Temple and Schur bounds for Cu₄ as a cubane

All 4 sites are Cu²⁺ (s = 1/2). H = Σ J Sᵢ·Sⱼ over 6 bonds (model values, cm⁻¹):
J = 11 on 2–3, 2–4
J = 10 on 1–2, 1–4, 3–4
J = 8 on 1–3
Bound E(S), the lowest energy of total spin S, and find the ground state's spin.

Bounds are rounded outwards (lower ones down, upper ones up), and the squared elements w and the terms of Schur's sum are rounded up. Errors and differences come from the printed numbers.

With S(…) summing spins, H is H₀ = 8 S₁·S₃ + 10 S(1,3)·S₄ + 11 S(1,3,4)·S₂ plus V = −S₁·S₂. If S(1,3) and S(1,3,4) have spins a and b, H₀ has Kambe's levels ε = −a(a+1) − 0.5 b(b+1) + 5.5 S(S+1) − 13.875. Also −S₁·S₂ ≥ −(1/2)×(1/2) = −0.25.

By Weyl, a sector's nth level is at least its nth ε − 0.25; ρ is this bound for n = 2. Its first Kambe state has ⟨H⟩ = η ≥ E, where each bond of V adds J × projection factors × the dot product of the groups it joins. V's squared elements w to other states follow from 6j symbols, and only nonzero ones are listed. Temple gives E ≥ η − Σw/(ρ − η) if η < ρ. The Schur complement gives E ≥ L if L < ρ and Σ w/(ε − 0.25 − L) ≤ η − L.

S = 1, 3 multiplets: (a, b) = (1, 3/2) at ε = −6.75, (1, 1/2) at −5.25, (0, 1/2) at −3.25.
  η = −6.75 − 1×(1/3)×(−5/4) = −19/3, between −6.33334 and −6.33333, and ρ = −5.5.
  To (1, 1/2) at −5.25: w < 0.05556
  To (0, 1/2) at −3.25: w < 0.1667
  Temple: E ≥ −6.33334 − 0.22226/0.83333 ≥ −6.6001.
  Schur: L = −6.4485 works, as 0.05556/0.9485 + 0.1667/2.9485 ≤ 0.05858 + 0.05654 = 0.11512 ≤ 0.11516.

S = 0, 2 multiplets: (a, b) = (1, 1/2) at ε = −16.25, (0, 1/2) at −14.25.
  η = −16.25 − 1×(2/3)×(−3/4) = −15.75, and ρ = −14.5.
  To (0, 1/2) at −14.25: w = 3/16 = 0.1875
  Temple: E ≥ −15.75 − 0.1875/1.25 ≥ −15.9000.
  Schur: L = −15.8854 works, as 0.1875/1.3854 ≤ 0.13534 ≤ 0.1354.

Diagonalization certifies −6.43245 ≤ E(1) ≤ −6.43244. Errors from that upper end, relative to η − E ≈ −6.33333 + 6.43244 = 0.09911, with Schur and Ritz keeping the lowest Kambe states exactly:
  Weyl: ≥ −7 (573%)
  Temple: ≥ −6.6001 (169%)
  1 state: ≥ −6.4485 (16%), ≤ −6.33333 (100%)
  2 states: ≥ −6.4361 (3.7%), ≤ −6.3903 (43%)
Second-order perturbation theory, −6.33333 − 0.05556/1.5 − 0.1667/3.5 ≈ −6.4180, is too high by 15% of η − E.

For other spins Weyl gives E(2) ≥ 15 from (1, 3/2). So S = 0 is lowest, by between −6.43245 + 15.75 = 9.31755 and −6.43244 + 15.8854 = 9.45296 cm⁻¹.